The best order of 7 unequal ions on a ring

7 classical particles move on a circle of radius 1: 3 of kind A (charge q = 2), 1 of kind B (charge q = 3), 1 of kind C (charge q = 4) and 2 of kind D (charge q = 6). A pair at chord distance r adds qq′/r. Find the order in the ground state, and enclose its energy E₀.

Bounds, including the cost of other orders, are rounded outwards (lower ones down, upper ones up), and the closest rival's energy down and its slack up. Percentages come from the printed bounds.

Clusters first. Each pair is best off diametrically opposite, which gives AA 3 × 2, AB 3 × 3, AC 3 × 4, AD 6 × 6, BC 1 × 6, BD 2 × 9, CD 2 × 12, DD 1 × 18. So E₀ ≥ 129. The sum of a triple's three such pair energies has the minimum (certified as below) AAA 6.928 (×1), AAB 9.206 (×3), AAC 11.437 (×3), AAD 15.816 (×6), ABC 14.893 (×3), ABD 20.409 (×6), ACD 24.912 (×6), ADD 33.750 (×3), BCD 30.938 (×2), BDD 41.122 (×1), CDD 48.317 (×1). Each pair lies in 5 triples, and dividing the total by 5 gives E₀ ≥ 146.58. The 35 clusters of 4, divided by 10, give 160.47. The 21 clusters of 5, divided by 10, give 172.23.

In a fixed cyclic order a pair's angle θ stays between 0 and 2π, and with r = 2 sin(θ/2) its energy has a second derivative of at least (1/8)qq′. Under shifts δ with Σqδ = 0, the pairs' Taylor terms ½ × (1/8)qq′(δ − δ′)² add up to (25/16)Σqδ², as Σq = 25. So trial angles with net torques G (per radian) bound their whole order by E ≥ E_trial − Σ (4/25)G²/q. Take ABDACAD at 0, 42.1, 103.1, 157.8, 204.4, 251, 305.6 degrees. For each later particle, a row gives the distance, the pair energy and the torque on that particle, each calculated from the angles.
A₁ | 0.7184, 8.3523, 10.8509 | 1.5663, 7.661357, 3.0416 | 1.9626, 2.038128, 0.1999 | 1.9548, 4.092424, −0.4424 | 1.6282, 2.456654, −0.8762 | 0.9142, 13.12629, −12.7705
B₂ | 1.0151, 17.73265, 15.052 | 1.6933, 3.543344, 1.1135 | 1.9762, 6.072294, 0.4727 | 1.9367, 3.098003, −0.3992 | 1.4921, 12.063415, −5.3835
D₃ | 0.9188, 13.059807, 12.6244 | 1.5466, 15.518167, 6.3621 | 1.922, 6.243361, 0.8981 | 1.9616, 18.352641, −1.8253
A₄ | 0.7911, 10.112617, 11.7406 | 1.4531, 2.752642, 1.3015 | 1.9216, 6.244931, 0.9013
C₅ | 0.7911, 10.112617, 11.7406 | 1.5455, 15.529285, 6.3779
A₆ | 0.9173, 13.081883, 12.6728
particle | G | slack
A₁ | −0.0033 | 8.71×10⁻⁷
B₂ | −0.0046 | 1.13×10⁻⁶
D₃ | 0.0343 | 3.14×10⁻⁵
A₄ | −0.0056 | 2.51×10⁻⁶
C₅ | 0.0145 | 8.41×10⁻⁶
A₆ | −0.008 | 5.12×10⁻⁶
D₇ | −0.0273 | 1.99×10⁻⁵
The rows' pair energies sum to 37.727153 + 42.509706 + 53.173976 + 19.11019 + 25.641902 + 13.081883. The minimum for ABDACAD is therefore in [191.244740, 191.244810].

trial for ABDACAD | lower | upper | gap/E₀
equal spacing | 178 | 193 | 7.8%
equilibrium rounded to 5° | 190.1 | 191.4 | 0.68%
equilibrium rounded to 1° | 191.196 | 191.251 | 0.029%
equilibrium rounded to 0.1° | 191.244740 | 191.244810 | 3.7×10⁻⁵%
Measured from the final upper bound, the cluster bounds leave 33%, 23%, 16% and 9.9%.

The closest rival, ABCADAD, taken at 0, 41.6, 93.4, 140, 194.7, 250.2, 305.7, has the torques −0.0281, 0.0194, 0.0211, −0.0159, −0.049, 0.0161, 0.0364, so it can't go below its energy less its slack, 191.25111 − 0.00025 = 191.25086. Certifying all 30 orders (up to rotation and reflection) at their equilibria, in interval arithmetic, took 0.05 s. The table has the lowest 14 and the highest two.
rank | order | spacings, each to the nearest degree | E, at least
1 | ABDACAD | 42, 61, 55, 47, 47, 55, 54 | 191.244793
2 | ABCADAD | 42, 52, 47, 55, 56, 56, 54 | 191.25107
3 | AADACBD | 36, 54, 55, 47, 53, 61, 54 | 191.2887
4 | ABDADAC | 41, 61, 56, 56, 55, 46, 46 | 191.3135
5 | AACBDAD | 36, 45, 52, 61, 56, 55, 54 | 191.369
6 | ABADACD | 41, 41, 54, 55, 47, 67, 54 | 191.370
7 | AADABCD | 36, 54, 54, 42, 52, 67, 54 | 191.389
8 | AACADBD | 36, 45, 46, 55, 62, 62, 54 | 191.418
9 | AADBACD | 36, 54, 61, 42, 46, 67, 54 | 191.436
10 | ABACDAD | 41, 41, 46, 67, 56, 56, 54 | 191.443
11 | AACDABD | 36, 46, 67, 55, 42, 61, 54 | 191.448
12 | AACDBAD | 36, 46, 67, 61, 42, 54, 54 | 191.453
13 | AABDACD | 36, 41, 61, 55, 47, 67, 54 | 191.481
14 | AABDCAD | 36, 41, 61, 67, 47, 55, 54 | 191.486
29 | AAABCDD | 35, 35, 40, 52, 67, 77, 54 | 192.034
30 | AAABDDC | 35, 34, 40, 61, 78, 67, 45 | 192.116
The first equilibrium's energy is at most 191.244794. So 191.244793 ≤ E₀ ≤ 191.244794, and the ground state is ABDACAD. Any inequivalent order costs at least 0.0062 more, about 0.0032% of E₀.